Ground-state energy in 4 dimensions of jellium with the softened repulsion 1/√(r² + 1)

Identical classical particles lie in 4 dimensions at mean density 1, with the pair energy v(r) = 1/√(r² + 1). A uniform neutralizing background removes the k = 0 Fourier component. Bound e₀, the infimum of the energy per particle e over all periodic configurations, with any cell and any number of particles in it.

Bounds are rounded outwards (lower ones down, upper ones up). Gaps come from the printed bounds, and shares of the slack are rounded so that they add up.

The potential is a mixture of Gaussians, v = ∫ exp(−τr²) dμ with dμ = τ^(−1/2) exp(−τ) dτ/√π. Each is positive and has a positive transform, so it contributes at least the larger of 0 and [(π/τ)² − 1]/2, before the background is subtracted. So split v at τ = π into the narrow part s and the wide part w, with ŵ(k) = ∫₀^π (π/τ)² exp(−π²k²/τ) dμ. Poisson summation gives
e = b + ½ Σ n s(r) + ½ Σ m ŵ(k),
where n is the mean number of partners at distance r, m ≥ 0 is the Bragg intensity at |k| > 0 (1 for each reciprocal vector of a lattice), and transforms use exp(−2πik·x). Both sums are nonnegative, as in Onsager's argument, so e₀ ≥ b = [−ŝ(0) − w(0)]/2 ≈ (−0.0081945 − 0.98781112)/2, which rounds down to −0.4980029.

Crystals, with both sums taken over all shells and their tails bounded:
crystal | first two r (n) | ½ Σ n s | first two k (m) | ½ Σ m ŵ | e, at most
D₄ | 1.189 (24), 1.682 (24) | 0.000765 | 1.189 (24), 1.682 (24) | 0.002860 | −0.494377
A₄* | 1.094 (10), 1.34 (20) | 0.000856 | 1.156 (20), 1.636 (30) | 0.003332 | −0.493814
A₄ | 1.156 (20), 1.636 (30) | 0.0008426 | 1.094 (10), 1.34 (20) | 0.0035971 | −0.493563
ℤ⁴ | 1 (8), 1.414 (24) | 0.0012133 | 1 (8), 1.414 (24) | 0.0064985 | −0.490291

The sums can't both be small. For any radial Schwartz function g, Σ n g(r) − Σ m ĝ(k) = ĝ(0) − g(0), so g ≤ s and ĝ ≥ −ŵ give Cohn and Kumar's bound e₀ ≥ b + [ĝ(0) − g(0)]/2. One shell, the same in r and k, satisfies this identity for every cubic in x = πr² times e⁻ˣ if x² − 6x + 6 = 0 and n = m = eˣ/(x − 1). The larger root is x = 4.732, so r = 1.2273 and n = 30.42. A cubic can thus gain at most (30.42/2)(4.573×10⁻⁵ + 0.0001607), which rounds up to 0.00314. With x = πr² and y = πk², the transform takes x, x², x³ times e⁻ˣ to 2 − y, 6 − 6y + y², 24 − 36y + 12y² − y³ times e⁻ʸ. So
g = (−0.0131 − 0.000511x + 0.00279x² − 0.000395x³) e⁻ˣ has
ĝ = (−0.006862 − 0.002009y − 0.00195y² + 0.000395y³) e⁻ʸ.
Interval arithmetic proves both inequalities for this pair, which gains 0.003119: e₀ ≥ −0.49489.

Optimized polynomials, verified in the same way. Gaps are relative to the correlation energy, 0.4944, by which the upper bound undercuts the 0 of uncorrelated particles. The shells (uncertified) are the first with a weight over 0.001 in the relaxed optimum, the cheapest n, m ≥ 0 that obey Poisson's formula to that degree. No configuration need have them.
degree | r (n) | k (m) | lower bound | gap | seconds
3 | 1.227 (30.4) | 1.227 (30.4) | −0.494864 | 0.099% | 0.07
7 | 1.207 (26.9), 1.938 (101) | 1.206 (26.9), 1.938 (101) | −0.494592 | 0.043% | 0.1
11 | 1.205 (26.5), 1.904 (83.1) | 1.204 (26.5), 1.904 (83.1) | −0.494566 | 0.038% | 0.1
19 | 1.204 (26.4), 1.891 (76.1) | 1.204 (26.4), 1.891 (76.1) | −0.494558 | 0.037% | 0.2
31 | 1.204 (26.4), 1.89 (75.7) | 1.204 (26.4), 1.89 (75.7) | −0.494558 | 0.037% | 0.3
So −0.494558 ≤ e₀ ≤ −0.494377.

On the D₄ crystal, the slack n (s − g)/2 or m (ŵ + ĝ)/2 of the last g is shared as 3.6% at r = 1.189, 35.3% at r = 1.682, 6.4% at r = 2.06, 6.1% at k = 1.189, 41.1% at k = 1.682, 6.7% at k = 2.06 and 0.8% farther out.

With the g of degree 31, Σ n (s − g) is at most twice the gap of 0.000181 in any configuration at least as good as the best crystal here. For r ≤ 0.95, s − g ≥ 0.00045, so a particle averages at most 0.81 partners there, where an ideal gas has 4.0.